Five particles on a line with contact forces, of masses 1, 1, 1, 1 and 1

In the 1D continuum (ħ = 1), five particles with masses 1, 1, 1, 1 and 1 have
H = p₁²/2 + p₂²/2 + p₃²/2 + p₄²/2 + p₅²/2 + δ(x₁₂) + δ(x₁₃) − 4δ(x₁₄) − 4δ(x₁₅) + δ(x₂₃) − 4δ(x₂₄) − 4δ(x₂₅) − 4δ(x₃₄) − 4δ(x₃₅) − 2δ(x₄₅).
E is the bottom of the spectrum at zero total momentum, with no exchange symmetry imposed. Here xᵢⱼ = xᵢ − xⱼ.

Final and intermediate bounds are rounded outwards (lower ones down, upper ones up). Percentage gaps come from the printed bounds.

1. Pairs. If the momentum k is conjugate to a separation x, the lowest level of ak² − gδ(x) is −g²/(4a). A sum of such terms is at least the sum of their minima, and repulsions can be dropped. If each particle splits its kinetic energy equally among its attractive pairs, they get a = 3/8, 3/8, 3/8, 3/8, 3/8, 3/8, 1/4, and E ≥ −(6·16/(3/8) + 4/(1/4))/4 = −68.

2. Local energy. The kinks of ψ = exp(−(1/2)(−|x₁₂| − |x₁₃| + 4|x₁₄| + 4|x₁₅| − |x₂₃| + 4|x₂₄| + 4|x₂₅| + 4|x₃₄| + 4|x₃₅| + 2|x₄₅|)) cancel every δ. With the particles in a given order, ψ decays along each gap at a rate that sums the coefficients across it. Let Q = Σ (change of rate at a particle)²/(its mass). With rates in units of 1/2, Hψ/ψ = −(1/8)Q. Up to symmetry, with relative multiplicities marked ×, the orders are
12345 (×2): rates 6, 14, 24, 14; Q = 6² + 8² + 10² + 10² + 14² = 496
12435 (×2): rates 6, 14, 12, 14; Q = 6² + 8² + 2² + 2² + 14² = 304
12453 (×2): rates 6, 14, 12, 6; Q = 6² + 8² + 2² + 6² + 6² = 176
14235 (×2): rates 6, 12, 12, 14; Q = 6² + 6² + 2² + 14² = 272
14253: rates 6, 12, 12, 6; Q = 6² + 6² + 6² + 6² = 144
41235: rates 14, 12, 12, 14; Q = 14² + 2² + 2² + 14² = 400
By Barta's inequality the worst order, 12345, gives E ≥ −(1/8)·496 = −62.

3. The same ψ as a trial state. An order's weight is its relative multiplicity (1 unless marked) over the product of its rates:
Σ weights = 2/28224 + 2/14112 + 2/6048 + 2/12096 + 1/5184 + 1/28224 = 17/18144 ≤ 0.00093695,
Σ weights·Q = 992/28224 + 608/14112 + 352/6048 + 544/12096 + 144/5184 + 400/28224 = 197/882 ≥ 0.22335,
so E ≤ −(1/8)·0.22335/0.00093695 ≤ −29.79.

Result: −62 ≤ E ≤ −29.79. Relative to the trial state's total binding, 29.79, the gaps are 128% (equal shares) and 108% (local energy). Orders equivalent to 12345 hold 7.6% of ψ², and those equivalent to 12453, with the largest weight, hold 35.3%.

The same argument bounds each pair of fragments. Their largest Q (0 for one without attraction) add up to one of these values, each shown for one split:
2345 and 1: 7² + 9² + 6² + 10² = 266
1235 and 4: 2² + 4² + 6² + 12² = 200
345 and 12: 8² + 2² + 6² = 104
235 and 14: 3² + 5² + 8² + 4² + 4² = 130
123 and 45: 2² + 2² = 8
So the break-up threshold is at least −(1/8)·266 = −33.25, which is too low for −29.79 to prove binding.

Second case. Five particles with masses 1, 1, 1, 1 and 1 have
H = p₁²/2 + p₂²/2 + p₃²/2 + p₄²/2 + p₅²/2 − δ(x₁₂) − δ(x₁₃) − 2δ(x₁₄) − 2δ(x₁₅) − δ(x₂₃) − 2δ(x₂₄) − 2δ(x₂₅) − 2δ(x₃₄) − 2δ(x₃₅) − 6δ(x₄₅).

1. Pairs. If each particle splits its kinetic energy equally among its pairs, they get a = 1/4, 1/4, 1/4, 1/4, 1/4, 1/4, 1/4, 1/4, 1/4, 1/4, and E ≥ −(3/(1/4) + 6·4/(1/4) + 36/(1/4))/4 = −63.

2. Local energy. The kinks of ψ = exp(−(1/2)(|x₁₂| + |x₁₃| + 2|x₁₄| + 2|x₁₅| + |x₂₃| + 2|x₂₄| + 2|x₂₅| + 2|x₃₄| + 2|x₃₅| + 6|x₄₅|)) cancel every δ. With rates in units of 1/2, Hψ/ψ = −(1/8)Q. Up to symmetry, with relative multiplicities marked ×, the orders are
12345 (×2): rates 6, 10, 12, 12; Q = 6² + 4² + 2² + 12² = 200
12435 (×2): rates 6, 10, 14, 12; Q = 6² + 4² + 4² + 2² + 12² = 216
12453 (×2): rates 6, 10, 14, 6; Q = 6² + 4² + 4² + 8² + 6² = 168
14235 (×2): rates 6, 14, 14, 12; Q = 6² + 8² + 2² + 12² = 248
14253: rates 6, 14, 14, 6; Q = 6² + 8² + 8² + 6² = 200
41235: rates 12, 14, 14, 12; Q = 12² + 2² + 2² + 12² = 296
By Barta's inequality the worst order, 41235, gives E ≥ −(1/8)·296 = −37.

3. The same ψ as a trial state.
Σ weights = 2/8640 + 2/10080 + 2/5040 + 2/14112 + 1/7056 + 1/28224 = 97/84672 ≤ 0.0011456,
Σ weights·Q = 400/8640 + 432/10080 + 336/5040 + 496/14112 + 200/7056 + 296/28224 ≥ 0.22979,
so E ≤ −(1/8)·0.22979/0.0011456 ≤ −25.07.

Result: −37 ≤ E ≤ −25.07. Relative to the trial state's total binding, 25.07, the gaps are 151% (equal shares) and 47.6% (local energy). Orders equivalent to 41235 hold 3.1% of ψ², and those equivalent to 12453, with the largest weight, hold 34.6%.

The same argument bounds each pair of fragments. Their largest Q add up to one of these values, each shown for one split:
2345 and 1: 10² + 1² + 1² + 10² = 202
1235 and 4: 4² + 2² + 6² = 56
345 and 12: 8² + 8² + 1² + 1² = 130
235 and 14: 3² + 1² + 4² + 2² + 2² = 34
123 and 45: 2² + 2² + 6² + 6² = 80
So the break-up threshold is at least −(1/8)·202 = −25.25, which is too low for −25.07 to prove binding.

Third case. Five particles with masses 1, 1, 1, 1 and 1 have
H = p₁²/2 + p₂²/2 + p₃²/2 + p₄²/2 + p₅²/2 − 2δ(x₁₄) − 2δ(x₁₅) − 2δ(x₂₄) − 2δ(x₂₅) − 2δ(x₃₄) − 2δ(x₃₅) + δ(x₄₅).

1. Pairs. If each particle splits its kinetic energy equally among its attractive pairs, they get a = 5/12, 5/12, 5/12, 5/12, 5/12, 5/12, and E ≥ −(6·4/(5/12))/4 = −14.4.

2. Local energy. The kinks of ψ = exp(−(1/2)(2|x₁₄| + 2|x₁₅| + 2|x₂₄| + 2|x₂₅| + 2|x₃₄| + 2|x₃₅| − |x₄₅|)) cancel every δ. With rates in units of 1/2, Hψ/ψ = −(1/8)Q. Up to symmetry, with relative multiplicities marked ×, the orders are
12345 (×2): rates 4, 8, 12, 5; Q = 4² + 4² + 4² + 7² + 5² = 122
12435 (×2): rates 4, 8, 5, 5; Q = 4² + 4² + 3² + 5² = 66
12453 (×2): rates 4, 8, 5, 4; Q = 4² + 4² + 3² + 1² + 4² = 58
14235 (×2): rates 4, 5, 5, 5; Q = 4² + 1² + 5² = 42
14253: rates 4, 5, 5, 4; Q = 4² + 1² + 1² + 4² = 34
41235: rates 5, 5, 5, 5; Q = 5² + 5² = 50
By Barta's inequality the worst order, 12345, gives E ≥ −(1/8)·122 = −15.25.

3. The same ψ as a trial state.
Σ weights = 2/1920 + 2/800 + 2/640 + 2/500 + 1/400 + 1/625 = 443/30000 ≤ 0.014767,
Σ weights·Q = 244/1920 + 132/800 + 116/640 + 84/500 + 34/400 + 50/625 = 2419/3000 ≥ 0.80633,
so E ≤ −(1/8)·0.80633/0.014767 ≤ −6.825.

Result: −14.4 ≤ E ≤ −6.825. Relative to the trial state's total binding, 6.825, the gaps are 111% (equal shares) and 123% (local energy). Orders equivalent to 12345 hold 7.1% of ψ², and those equivalent to 14235, with the largest weight, hold 27.1%.

The same argument bounds each pair of fragments. Their largest Q (0 for one without attraction) add up to one of these values, each shown for one split:
2345 and 1: 4² + 4² + 5² + 3² = 66
1235 and 4: 2² + 2² + 2² + 6² = 48
345 and 12: 4² + 3² + 1² = 26
235 and 14: 2² + 2² + 4² + 2² + 2² = 32
123 and 45: 0
So the break-up threshold is at least −(1/8)·66 = −8.25, which is too low for −6.825 to prove binding.